Free energy of a mixed-spin Heisenberg cluster on a 2×3 square grid

Quantum spins a, c, d, f of size 3/2 and b, e of size 1/2 have H = ΣJ S·S′ = a·b + b·c + d·e + e·f − 2 (a·d + b·e + c·f). With ħ and Boltzmann's constant 1, bound F = −T ln Z at T = 3.

Bounds are rounded outwards (lower ones down, upper ones up), and the gaps between them come from the printed numbers.

There are 4⁴ × 2² = 1024 states. With X = S(S + 1) = 15/4 and 3/4, the means mₙ of Hⁿ over them are m₁ = 0, m₂ = ΣJ²XX′/3 = (4×(3/4)×(15/4) + 2×4×(15/4)² + 4×(3/4)²)/3 = 42 and, with no triangles, m₃ = −ΣJ³XX′/6 = −(4×(3/4)×(15/4) − 2×8×(15/4)² − 8×(3/4)²)/6 = 291/8. Exact integer traces give the next ones as 137067/32, 184035/16, 38788983/64, 24603201/8.

Adding angular momenta, b·(a + c) ≥ −2, −2 a·d ≥ −9/2, −2 b·e ≥ −1/2, −2 c·f ≥ −9/2 and e·(d + f) ≥ −2, so H ≥ −27/2. Likewise b·(a + c) ≤ 3/2, −2 a·d ≤ 15/2, −2 b·e ≤ 3/2, −2 c·f ≤ 15/2 and e·(d + f) ≤ 3/2, so H ≤ 39/2.

Z/1024 is the mean over the spectrum of φ(x) = exp(−(1/3)x), whose derivatives alternate in sign. A Gauss, Radau or Lobatto rule replaces the spectrum by a few weighted nodes with the same first K moments. It fixes none, one or both of those two ends as nodes, and the others are the roots of an orthogonal polynomial. By Hermite's remainder it overestimates Z if it has a node at −27/2, and otherwise underestimates it.
K = 2: Radau gives (56/299) φ(−27/2) + (243/299) φ(28/9) ≈ 16.859 + 0.288, so F ≥ −29.320.
   Radau gives (507/563) φ(−28/13) + (56/563) φ(39/2) ≈ 1.8463 + 0.0001, so F ≤ −22.634.
K = 3: Lobatto gives 0.12771 φ(−27/2) + 0.8251 φ(115/118) + 0.04718 φ(39/2) ≈ 11.496 + 0.596 + 7×10⁻⁵, so F ≥ −28.273.
   Gauss, from the roots of 112x² − 97x − 4704, gives 0.533335 φ(−6.06216) + 0.46666 φ(6.9282) ≈ 4.0233 + 0.0463, so F ≤ −25.005.
K = 4: Radau, from the roots of 9076x² − 55627x − 232585, gives 0.068404 φ(−27/2) + 0.6290 φ(−2.853) + 0.3026 φ(8.982) ≈ 6.158 + 1.628 + 0.015, so F ≥ −26.958.
   Radau, from the roots of 19196x² + 52371x − 657625, gives 0.41048 φ(−7.3740) + 0.5701 φ(4.646) + 0.01939 φ(39/2) ≈ 4.7950 + 0.1212 + 3×10⁻⁵, so F ≤ −25.572.
K = 5: Lobatto, from the roots of x² − 2.5010x − 29.162, gives 0.0517353 φ(−27/2) + 0.53012 φ(−4.2926) + 0.4077 φ(6.794) + 0.01049 φ(39/2) ≈ 4.6571 + 2.2171 + 0.0423 + 2×10⁻⁵, so F ≥ −26.597.
   Gauss, from the roots of x³ − 2.518x² − 99.80x + 69.39, gives 0.2488 φ(−9.179) + 0.5799 φ(0.6866) + 0.1713 φ(11.01) ≈ 5.305 + 0.461 + 0.004, so F ≤ −26.052.
K = 6: Radau, from the roots of x³ − 8.7023x² − 61.901x + 227.86, gives 0.033946 φ(−27/2) + 0.36242 φ(−6.4314) + 0.4922 φ(2.895) + 0.11148 φ(12.24) ≈ 3.0557 + 3.0921 + 0.1875 + 0.0019, so F ≥ −26.334.
   Radau, from the roots of x³ + 1.7724x² − 88.098x − 77.599, gives 0.19404 φ(−9.8882) + 0.5457 φ(−0.8730) + 0.2550 φ(8.989) + 0.005278 φ(39/2) ≈ 5.240 + 0.730 + 0.013 + 8×10⁻⁶, so F ≤ −26.161.

Twenty traces took 0.5 s. Gaps are relative to −T ln 1024 − F, which is 5.45 at the last row's midpoint, and some odd K are skipped.
K | F ≥ | F ≤ | gap
6 | −26.334 | −26.161 | 3.2%
7 | −26.280 | −26.226 | 0.99%
8 | −26.255 | −26.240 | 0.28%
9 | −26.2506 | −26.2469 | 0.068%
10 | −26.24886 | −26.24803 | 0.015%
12 | −26.248489 | −26.248455 | 0.00062%
14 | −26.2484723 | −26.2484712 | 2.0×10⁻⁵%
For the lower bound at K = 6, the bond-by-bond floor −29/2 gives −26.368, and the floor −13.16 from a certified diagonalization gives −26.323.

The susceptibility has χT = tr M²e^(−H/T)/Z, with M = ΣSᶻ. The same rules bound that trace, on the spectrum weighted by M², and it is divided by the opposite bound on Z. The mean of M² over all states is ΣX/3 = 11/2, that of M²H is (2/9)ΣJXX′ = −41/4, and higher powers of H give 1641/8, −3269/4, 1144637/64, −10538757/128. With K = 12:
T | F ≥ | F ≤ | χT ≥ | χT ≤
12 | −84.864 | −84.863 | 6.243 | 6.244
6 | −44.766 | −44.765 | 6.729 | 6.730
3 | −26.249 | −26.248 | 7.114 | 7.115
3/2 | −18.431 | −18.423 | 7.31 | 7.38
3/4 | −15.45 | −15.29 | 6.85 | 9.62